Solvable potentials from below for a well between two plateaus

(a) A particle on the line has H = −d²/dx² + V with V = 36 tanh⁴x − (1/4) tanh²x + 4 tanh x (ħ²/2m = 1). E₀ < E₁ < … are its levels. Bound the first levels from below, each by its own solvable potential, and enclose the spacing E₁ − E₀.
(b) As in (a), with V = 36 tanh⁴x − 4 tanh²x + 4 tanh x.

Bounds are rounded outwards (lower ones down, upper ones up). Percentages and bounds on E₁ − E₀ come from the rounded numbers as printed.

(a) Put t = tanh x ∈ (−1, 1), so that t′ = 1 − t² and V = 36t⁴ − t²/4 + 4t, which tends to 127/4 on the left and 159/4 on the right.

By the min–max principle, V ≥ V₀ + C everywhere puts each level at least C above the matching level of V₀. The best V₀ can differ for each n.

Level n = 0. The Rosen–Morse potential V₀ = 12t² + 4t has levels eₙ = 12 − (3 − n)² − 4/(3 − n)² while 3 − n > √2, and a continuum from 8. Since
  V − V₀ + 17/16 = 36t⁴ − 49t²/4 + 17/16 = 36(t² − 49/288)² + 47/2304 ≥ 0
min–max gives E₀ ≥ 23/9 − 17/16 = 215/144.

Level n = 1. The Rosen–Morse potential V₀ = 20t² + 4t has levels eₙ = 20 − (4 − n)² − 4/(4 − n)² while 4 − n > √2, and a continuum from 16. Since
  V − V₀ + 23/8 = 36t⁴ − 81t²/4 + 23/8 = 36(t² − 9/32)² + 7/256 ≥ 0
min–max gives E₁ ≥ 95/9 − 23/8 = 553/72.

Level n = 2. The Rosen–Morse potential V₀ = 30t² + 4t has levels eₙ = 30 − (5 − n)² − 4/(5 − n)² while 5 − n > √2, and a continuum from 26. Since
  V − V₀ + 51/8 = 36t⁴ − 121t²/4 + 51/8 = 36(t² − 121/288)² + 47/2304 ≥ 0
min–max gives E₂ ≥ 185/9 − 51/8 = 1021/72.

Upper bounds. The eigenvalues of H on any two-dimensional subspace, its Ritz values, lie above E₀ and E₁ in turn. Take φ = e^(−x/2) sech⁴x and the orthogonal χ = (t + 1/8)φ. Matrix elements are taken as (g, Hh) = ∫(g′h′ + Vgh). Averaging over the normalized φ², (n + 8)⟨tⁿ⁺¹⟩ = n⟨tⁿ⁻¹⟩ − ⟨tⁿ⟩, so ⟨t⟩ = −1/8, ⟨t²⟩ = 1/8, ⟨t³⟩ = −3/80, ⟨t⁴⟩ = 3/80, ⟨t⁵⟩ = −1/64 and ⟨t⁶⟩ = 1/64. Then
  (φ, Hφ) = ⟨36t⁴ + 63t²/4 + 8t + 1/4⟩ = 27/20 + 63/32 − 1 + 1/4 = 411/160
  (φ, Hχ) = ⟨36t⁵ + 9t⁴/2 + 79t³/4 + 335t²/32 − 11t/4 − 15/32⟩ = −9/16 + 27/160 − 237/320 + 335/256 + 11/32 − 15/32 = 63/1280
  (χ, Hχ) = ⟨36t⁶ + 9t⁵ + 405t⁴/16 + 223t³/16 − 1889t²/256 − 29t/16 + 225/256⟩ = 9/16 − 9/64 + 243/256 − 669/1280 − 1889/2048 + 29/128 + 225/256 = 10563/10240
  ‖χ‖² = ⟨t² + t/4 + 1/64⟩ = 1/8 − 1/32 + 1/64 = 7/64
The Ritz values solve (E − 411/160)(E − 1509/160) = 567/25600, so E₀ ≤ 6 − √((549/160)² + 567/25600) = 6 − 9√233/40 < 2.6 and E₁ ≤ 6 + √((549/160)² + 567/25600) = 6 + 9√233/40 < 9.5.

So 1.4 ≤ E₀ ≤ 2.6 and 7.6 ≤ E₁ ≤ 9.5, which gives 5.0 ≤ E₁ − E₀ ≤ 8.1. Numerically (not certified) the levels are 2.52, 9.32 and 16.53, so the lower bounds 1.4, 7.6 and 14.1 miss by 16%, 25% and 36% of the first spacing.

(b) Put t = tanh x ∈ (−1, 1), so that t′ = 1 − t² and V = 36t⁴ − 4t² + 4t, which tends to 28 on the left and 36 on the right.

Level n = 0. The Rosen–Morse potential V₀ = 12t² + 4t has levels eₙ = 12 − (3 − n)² − 4/(3 − n)² while 3 − n > √2, and a continuum from 8. Since
  V − V₀ + 16/9 = 36t⁴ − 16t² + 16/9 = 36(t² − 2/9)² ≥ 0
min–max gives E₀ ≥ 23/9 − 16/9 = 7/9.

Level n = 1. The Rosen–Morse potential V₀ = 20t² + 4t has levels eₙ = 20 − (4 − n)² − 4/(4 − n)² while 4 − n > √2, and a continuum from 16. Since
  V − V₀ + 4 = 36t⁴ − 24t² + 4 = 36(t² − 1/3)² ≥ 0
min–max gives E₁ ≥ 95/9 − 4 = 59/9.

Level n = 2. The Rosen–Morse potential V₀ = 30t² + 4t has levels eₙ = 30 − (5 − n)² − 4/(5 − n)² while 5 − n > √2, and a continuum from 26. Since
  V − V₀ + 289/36 = 36t⁴ − 34t² + 289/36 = 36(t² − 17/36)² ≥ 0
min–max gives E₂ ≥ 185/9 − 289/36 = 451/36.

Upper bounds. Take φ = e^(−x/2) (sech x)^(7/2) and the orthogonal χ = (t + 1/7)φ. Averaging over the normalized φ², (n + 7)⟨tⁿ⁺¹⟩ = n⟨tⁿ⁻¹⟩ − ⟨tⁿ⟩, so ⟨t⟩ = −1/7, ⟨t²⟩ = 1/7, ⟨t³⟩ = −1/21, ⟨t⁴⟩ = 1/21, ⟨t⁵⟩ = −5/231 and ⟨t⁶⟩ = 5/231. Then
  (φ, Hφ) = ⟨36t⁴ + 33t²/4 + 15t/2 + 1/4⟩ = 12/7 + 33/28 − 15/14 + 1/4 = 29/14
  (φ, Hχ) = ⟨36t⁵ + 36t⁴/7 + 47t³/4 + 257t²/28 − 61t/28 − 13/28⟩ = −60/77 + 12/49 − 47/84 + 257/196 + 61/196 − 13/28 = 104/1617
  (χ, Hχ) = ⟨36t⁶ + 72t⁵/7 + 3329t⁴/196 + 83t³/7 − 617t²/98 − 87t/49 + 169/196⟩ = 60/77 − 120/539 + 3329/4116 − 83/147 − 617/686 + 87/343 + 169/196 = 3838/3773
  ‖χ‖² = ⟨t² + 2t/7 + 1/49⟩ = 1/7 − 2/49 + 1/49 = 6/49
The Ritz values solve (E − 29/14)(E − 1919/231) = 5408/160083, so E₀ ≤ 685/132 − √((2881/924)² + 5408/160083) < 2.1 and E₁ ≤ 685/132 + √((2881/924)² + 5408/160083) < 8.4.

So 0.7 ≤ E₀ ≤ 2.1 and 6.5 ≤ E₁ ≤ 8.4, which gives 4.4 ≤ E₁ − E₀ ≤ 7.7. Numerically (not certified) the levels are 1.99, 8.21 and 14.93, so the lower bounds 0.7, 6.5 and 12.5 miss by 21%, 27% and 39% of the first spacing.